Bounds on the magnetization curve of the spin-1 Heisenberg antiferromagnet on the rectangular lattice, J = (1, 1/2)

Spins 1 sit on the infinite rectangular lattice (a square lattice of coupled chains). Its 2D cell has one site (A), and A(1,0) is A shifted by (1,0) cells. Each cell's two bonds form two symmetry classes:
class 1, J₁ = 1: A–A(1,0) (making chains)
class 2, J₂ = 1/2: A–A(0,1) (making chains)
H = Σ J Sᵢ·Sⱼ − h Σ Sᶻᵢ counts each bond once, with ħ = 1. Bound the ground-state energy per site e at every h ≥ 0, and the field h* at which all spins become polarized.

Decimal bounds and ranges are rounded outwards (lower ends down, upper ends up). Gaps come from the rounded bounds.

Let c₁, c₂ be the mean of ⟨S·S⟩ over each class, and m that of ⟨Sᶻ⟩. Then e = c₁ + (1/2)c₂ − hm. A piece with total spin T has Tᶻ ≤ T, so any rising line under its levels, plotted against T, is an operator inequality in Tᶻ. Averaged over the piece's symmetry copies, it holds for these means in any state. S₁, S₂, … are a piece's spins as listed, and a sum of spins shares its letter with its quantum number.

The bond A–A(1,0) has levels −2, −1, 1 at T = 0, 1, 2, so c₁ ≥ max[−2, 2m − 2, 4m − 3].
The bond A–A(0,1) likewise gives c₂ ≥ max[−2, 2m − 2, 4m − 3].
(a) On the square {A, A(1,1), A(1,0), A(0,1)} (opposite corners first), K = S₁+S₂, L = S₃+S₄ and T = K+L give K·L = (1/2)T(T+1) − (1/2)L(L+1) − (1/2)K(K+1). Its lowest level for each T is −6, −5, −3, 0, 4 at T = 0, 1, 2, 3, 4, and Tᶻ averages to 4m. So
  2c₁ + 2c₂ ≥ max[−6, 4m − 6, 8m − 7, 12m − 9, 16m − 12].
(b) On the three-arm star {A, A(1,0), A(−1,0), A(0,1)}, K = S₂+S₃+S₄ and T = S₁+K give S₁·K = (1/2)T(T+1) − (1/2)K(K+1) − 1. Its lowest level for each T is −2, −3, −4, −1, 3 at T = 0, 1, 2, 3, 4, and Tᶻ averages to 4m. So
  2c₁ + c₂ ≥ max[−4, 12m − 10, 16m − 13].

Minimizing e under these, with c₁ ≤ 1, c₂ ≤ 1 and |m| ≤ 1, gives a broken line:
h | optimal c₁, c₂ | optimal m | e ≥
0 to 3 | −3/2, −1 | 1/4 | −2 − (1/4)h
3 to 5 | −1, −1/2 | 1/2 | −5/4 − (1/2)h
5 to 6 | 0, 0 | 3/4 | −(3/4)h
above 6 | 1, 1 | 1 | 3/2 − h
As e is concave in h, and its slope is at least −1, only the corners need proof, each by a positive combination of the inequalities:
  h = 0: e = (1/2)(2c₁ + c₂) ≥ −2
  h = 3: e = (1/2)(c₁ − 2m) + (1/2)(c₁ + c₂ − 4m) ≥ −1 − 7/4 = −11/4
  h = 5: e = (1/2)(c₁ − 4m) + (1/2)(c₁ + c₂ − 6m) ≥ −3/2 − 9/4 = −15/4
  h = 6: e = (c₁ − 4m) + (1/2)(c₂ − 4m) ≥ −3 − 3/2 = −9/2

Trial states give upper bounds. In the cone state the spins have an azimuth advancing by 180° and 180° per cell along the axes, and one polar angle θ. So e ≤ −(3/2) sin²θ + (3/2) cos²θ − h cos θ, which is least at cos θ = (1/6)h, up to 1.
State 1 has all spins up: c₁ = 1, c₂ = 1 and m = 1, so e ≤ 3/2 − h.

The pieces are added one at a time below. Gaps are relative to 1.500, the size of the trial energy at h = 0. The last column is what the inequalities allow once e is at most the trial energy, before that is rounded.
h | e ≥ from bonds | with (a) | with (b) | e ≤ | gap | m over its saturated value
0 | −3.000 | −2.500 | −2.000 | −1.500 (cone) | 33% | ≤ 0.42
1 | −3.000 | −2.500 | −2.250 | −1.583 (cone) | 44% | ≤ 0.55
2 | −3.000 | −2.500 | −2.500 | −1.833 (cone) | 44% | ≤ 0.64
3 | −3.000 | −2.750 | −2.750 | −2.250 (cone) | 33% | 0.08 to 0.75
4 | −3.500 | −3.250 | −3.250 | −2.833 (cone) | 28% | 0.20 to 0.84
5 | −4.000 | −3.750 | −3.750 | −3.583 (cone) | 11% | 0.41 to 0.92

Above h = 6 the lower bound equals the polarized state's energy, so h* ≤ 6. The cone is lower than that state up to h = 6. So h* = 6 exactly.